⁵⁴Co in the f7/2–p3/2–p1/2–f5/2 shell model with pairing and quadrupole forces

⁵⁴Co is modelled as seven protons and seven neutrons outside an inert ⁴⁰Ca core, in the finite basis of the orbits 0f7/2, 1p3/2, 1p1/2 and 0f5/2 at ε = 0, 2.1, 4 and 6.5 MeV. They interact only through isovector pairing of time-reversed states, with G = 0.4 MeV (so that a J = 0 pair in one orbit gains (j + ½)G), and the force −0.12 MeV·(r₁r₂/b²)² P₂(cos θ₁₂) between distinct nucleons, for oscillator orbitals of length b. Bound the ground-state energy E, the lowest of 4.2×10⁸ levels.

Bounds are rounded outwards (lower ones down, upper ones up). Gaps come from the printed numbers, and each set of other percentages is rounded to sum to 100%, counting any unlisted rest.

Some diagonal elements of the interaction V, in MeV:
f7/2–f7/2, J = 0…7: −2.18, −0.47, −0.27, −0.03, 0.19, 0.30, 0.19, −0.27
f7/2–p3/2, J = 2…5: −0.33, 0.05, 0.49, −0.59 (T = 0) and −0.36, 0.18, 0.12, 0.27 (T = 1)
p3/2–p3/2, J = 0…3: −1.29, −0.10, 0.29, −0.10
Between J = 0 pairs in f7/2, p3/2, p1/2, f5/2, V ≈ [−2.18, −1.74, −0.80, −1.47; −1.74, −1.29, −1.25, −1.10; −0.80, −1.25, −0.40, −1.27; −1.47, −1.10, −1.27, −1.76].

Average over all determinants of protons (f7/2)⁷, neutrons (f7/2)⁷. Pair counts times means of the unrounded V, isospin 0 then 1, are 27.5625·(−0.0643) + 63.4375·0.0255 for f7/2–f7/2. With Σε = 0, this centroid gives E ≤ −0.15.

H is the sum over 91 pairs of V + (ε₁ + ε₂)/13, whose lowest eigenvalues, with their (J, T), are at least −4.991 (0, 1), −1.118 (1, 0), −1.018 (3, 0) and −0.949 (2, 1). So E ≥ 91·(−4.991) ≥ −454.19. By Yang's bound one pair state holds at most 14·28/(2·40) = 49/10 pairs, so filling the multiplets gives E ≥ (147/10)·(−4.991) + (147/10)·(−1.118) + (343/10)·(−1.018) + (273/10)·(−0.949) ≥ −150.63.

Minimizing ⟨H⟩ over two-body density matrices that obey necessary conditions gives a lower bound. Coupled to good angular momentum, the matrix has 195 entries. D, Q and G require ⟨O†O⟩ ≥ 0 for O = aa, a†a† and a†a, and T1 and T2 require ⟨O†O + OO†⟩ ≥ 0 for a†a†a† and a†a†a, in blocks labelled by the rank and isospin of O. Where a row's optimum clearly violates a block not yet imposed, one is named.
conditions | blocks, largest size | E ≥ | gap | violated eigenvalue | time
D | 14, 8 | −454.15 | 7728% | G(1, 0): −5.4 | 60 ms
DQ | 28, 8 | −454.15 | 7728% | G(1, 0): −5.4 | 0.3 s
DG | 30, 13 | −34.72 | 496% | T2(7/2, 1/2): −0.25 | 0.4 s
DQG | 44, 13 | −34.72 | 496% | T2(7/2, 1/2): −0.25 | 0.4 s
+T1 | 63, 61 | −31.12 | 434% | T2(7/2, 1/2): −0.19 | 3 s
+T2 | 84, 183 | −18.59 | 218% | – | 38 s
From above, Hartree–Fock (1 s) gives −5.95. So −18.59 ≤ E ≤ −5.95 MeV, with the lower bound from the +T2 row, whose own certificate isn't printed. Gaps to that upper bound are shares of 5.80 MeV, the trial state's gain below the centroid, and include that state's own error.

In the trial state, the DQG certificate's squares make up its gap of 28.77 MeV (G 73%, D 27%). Of its 16 G blocks, these matter most. Listed, from unrounded values, are the lowest eigenvalue at the DQ optimum, the MeV lost if the block is dropped, its squares' value in the trial state, and the main transitions in its leading square.
block | eigenvalue | loss | value | transitions
(1, 0) | −5.44 | 7.5 | 2.45 | 42% f7/2→f7/2, 39% f5/2→f5/2, 8% f5/2→f7/2
(3, 0) | −5.44 | 5.5 | 4.47 | 20% f7/2→f7/2, 17% p3/2→p3/2, 17% p3/2→f7/2
(0, 1) | 1.30 | 4.9 | 0.31 | 35% f7/2→f7/2, 28% f5/2→f5/2, 26% p3/2→p3/2
(2, 1) | −1.40 | 2.6 | 1.80 | 28% p3/2→f7/2, 20% f5/2→p1/2, 13% p1/2→p3/2
(2, 0) | −5.05 | 2.3 | 2.39 | 42% f5/2→f7/2, 12% p1/2→p3/2, 11% p3/2→f7/2
(4, 0) | −4.90 | 2.2 | 2.01 | 43% f5/2→p3/2, 28% p1/2→f7/2, 14% p3/2→f7/2
(1, 1) | −1.51 | 1.6 | 1.11 | 47% f5/2→f7/2, 14% f5/2→f5/2, 11% p1/2→p3/2
(5, 0) | −4.90 | 1.3 | 2.42 | 40% p3/2→f7/2, 29% f7/2→p3/2, 16% f7/2→f7/2

The orbits' occupations (uncertified), and the number of pairs in the fullest J = 0 isotriplet, with I the total spin:
optimum | f7/2 | p3/2 | p1/2 | f5/2 | pairs | ⟨I²⟩
DQ | 5.89 | 3.63 | 1.56 | 2.92 | 91.00 | −1597.1
DQG | 7.18 | 2.89 | 1.67 | 2.25 | 5.23 | 0.007
+T1 | 7.29 | 2.46 | 1.48 | 2.77 | 5.34 | 0.0
+T2 | 9.40 | 2.25 | 1.18 | 1.17 | 3.67 | 6.1
Hartree–Fock | 8.98 | 2.34 | 1.64 | 1.03 | 1.32 | 50.2

With ⟨H⟩ ≤ −5.95 added, the last rung proves that the lowest state has, on average, 4.54 to 13.83 nucleons in f7/2, 0.00 to 6.77 in p3/2, 0.00 to 3.87 in p1/2 and 0.00 to 4.82 in f5/2. So f7/2 holds at least 0.17 fewer than the 14 of simple filling.